Ground-state conditions on ⟨X⟩ for the transverse-field Ising ferromagnet on the plaquette square lattice, J = (−0.8, −1), h = 1.5

Spins 1/2 with Pauli matrices X, Y, Z sit on the infinite plaquette square lattice. Its 2D cell has four sites (A1 to A4), and A2(0,−1) is A2 shifted by (0,−1) cells. Each cell's eight bonds form two symmetry classes:
class 1, J₁ = −0.8: A1–A2, A1–A4, A2–A3, A3–A4 (making squares)
class 2, J₂ = −1: A1–A2(0,−1), A1–A4(−1,0), A2–A3(−1,0), A3–A4(0,1) (making squares)
H = Σ J ZᵢZⱼ − h Σ Xᵢ counts each bond once, with h = 1.5. Bound x, the mean of ⟨X⟩ over the sites, from both sides, for every periodic state that has the least energy per site, e.

Bounds and ranges are rounded outwards (lower ends down, upper ends up). Widths and percentages come from the printed numbers.

Let z₁, z₂ be the means of ⟨ZZ⟩ over each class and x that of ⟨X⟩ over the sites. Then e = −0.8 z₁ − z₂ − 1.5 x. A ground state is stationary, ⟨[H, O]⟩ = 0 for any local O. It is also stable, ⟨P†[H, P]⟩ ≥ 0, as no local operator P can lower its energy (Bratteli–Kishimoto–Robinson). Both conditions are linear in the state, so they survive averaging over symmetries.

Call A1 site 0 and its neighbours A2, A4, A2(0,−1), A4(−1,0) sites 1 to 4. Then
  [H, Z₀]/2i = 1.5 Y₀
  [H, Y₀]/2i = −1.5 Z₀ + 0.8 X₀Z₁ + 0.8 X₀Z₂ + X₀Z₃ + X₀Z₄
For P = aZ₀ + ibY₀, stability reads a²(1.5 x) + 2ab(1.5) + b²(1.5 x + 1.6 z₁ + 2z₂) ≥ 0 for all real a and b. So x > 0 and, since |⟨ZZ⟩| ≤ 1, the determinant gives 1.5 x² + 3.6 x ≥ 1.5. That alone proves x ≥ 0.362.
Stationarity of Y₀Z₁, with equivalent strings merged, is
  0.8 x + 1.5 ⟨Y₀Y₁⟩ − 1.5 z₁ + 0.8 ⟨X₀Z₁Z₂⟩ + ⟨X₀Z₁Z₃⟩ + ⟨X₀Z₁Z₄⟩ = 0.

Any state bounds e from above. These repeat a unit along the given cell vectors, perhaps with commuting or disjoint gates on top, so that interval arithmetic can evaluate them on the infinite lattice.
optimized unit | repeated by | e ≤
four unentangled spins | (1,0) (0,1) | −2.1125 + 10⁻⁶
four spins with 8 commuting gates exp(−iθSᶻSᶻ), one a bond, in local axes | (1,0) (0,1) | −2.1171
one 16-site cluster | (2,0) (0,2) | −2.1163
one 16-site cluster joined by three 4-site gates | (2,0) (0,2) | −2.1173

The matrix ⟨P†Q⟩ over any list of operators is positive semidefinite in every state. A ground state averaged over symmetries keeps its energy, so entries can be equated under translations and 8 point operations, and many vanish or coincide by spin symmetries and time reversal. Optimizing over the remaining entries, or moments, is a semidefinite program, whose dual certificate is verified in interval arithmetic. The list is centred on A1, with 1 included, and reach is the sum of an operator's sites' distances from the centre, in bonds. This positivity uses X, Y, Z to reach 3 (75); H's own bond strings to reach 3 (16); other Pauli strings on bonds to reach 1 (32); products of spins two steps apart to reach 2 (126). Stability uses X, Y, Z to reach 2 (39); bond strings to reach 1 (36). The equations come from those short products O of two listed operators whose commutator needs no new moment. Each row minimizes and maximizes x, and also e where no trial energy is assumed.
row | constraints | moments | equations | x | width, of the possible 2 | e | seconds for x
1 | positivity, and e at most the unentangled state's | 1223 | 0 | 0.363 to 0.517 | 7.7% | ≥ −2.1215 | 2
2 | positivity, and e at most the best trial state's | 1223 | 0 | 0.388 to 0.492 | 5.2% | ≥ −2.1215 | 3
3 | positivity and stationarity, with no trial state | 1223 | 31 | −0.848 to 0.848 | 85% | −2.1211 to 2.1211 | 2
4 | row 3, and stability for P on one site | 1223 | 31 | 0.416 to 0.848 | 22% | −2.1211 to −1.5265 | 3
5 | row 3, and stability for sums of one-site operators | 1241 | 40 | 0.418 to 0.829 | 21% | −2.1211 to −1.6370 | 3
6 | row 5, with bond strings in those sums | 1433 | 100 | 0.429 to 0.818 | 19% | −2.1210 to −1.7453 | 6
7 | row 6 without stationarity | 1433 | 0 | 0.428 to 0.835 | 20% | −2.1214 to −1.7269 | 5
8 | row 6, and e at most the best trial state's | 1433 | 100 | 0.429 to 0.449 | 1.0% | ≥ −2.1210 | 4
9 | row 8 with longer lists | 3342 | 182 | 0.429 to 0.441 | 0.60% | ≥ −2.1188 | 40

Row 9 takes other Pauli strings on bonds to reach 3 (128); three-spin products to reach 2 (162) for positivity. The trial energy alone (row 2) leaves a window of 0.104, stability and stationarity alone (row 6) leave 0.389, and together (row 8) they leave 0.02. With no wavefunction at all, the conditions prove e ≤ −1.7453, which is weaker than even the unentangled state.

The rows' certificates aren't printed. Row 9 gives the best lower bound on e, and a trial state the best upper one. So −2.1188 ≤ e ≤ −2.1173. Quantum Monte Carlo on 1024 sites at temperature 1/10 gives an uncertified −2.1176 ± 0.0004.
The result is 0.429 ≤ x ≤ 0.441, from row 9. The unentangled state has 0.417, which is ruled out, and the best trial state has 0.430. Row 8 also bounds other symmetry-averaged means:
mean | proved range
z₁ | 0.799 to 0.818
z₂ | 0.803 to 0.820
ZZ on A1–A3 (2 steps apart) | 0.788 to 0.814
ZZ on A1–A3(−1,0) (2 steps apart) | 0.792 to 0.814
ZZ on A1–A2(1,0) (3 steps apart) | 0.785 to 0.815
ZZ on A1–A2(1,−1) (3 steps apart) | 0.787 to 0.814

At other fields, row 6 needs no trial state to give:
h | x | e | width of e's range, relative to its lower end
0.5 | 0.139 to 0.649 | −1.8349 to −0.7955 | 57%
1 | 0.281 to 0.738 | −1.9405 to −1.2856 | 34%
2 | 0.586 to 0.878 | −2.3818 to −2.2044 | 7.4%
2.5 | 0.751 to 0.918 | −2.7293 to −2.6702 | 2.2%
3.5 | 0.950 to 0.961 | −3.6277 to −3.6236 | 0.11%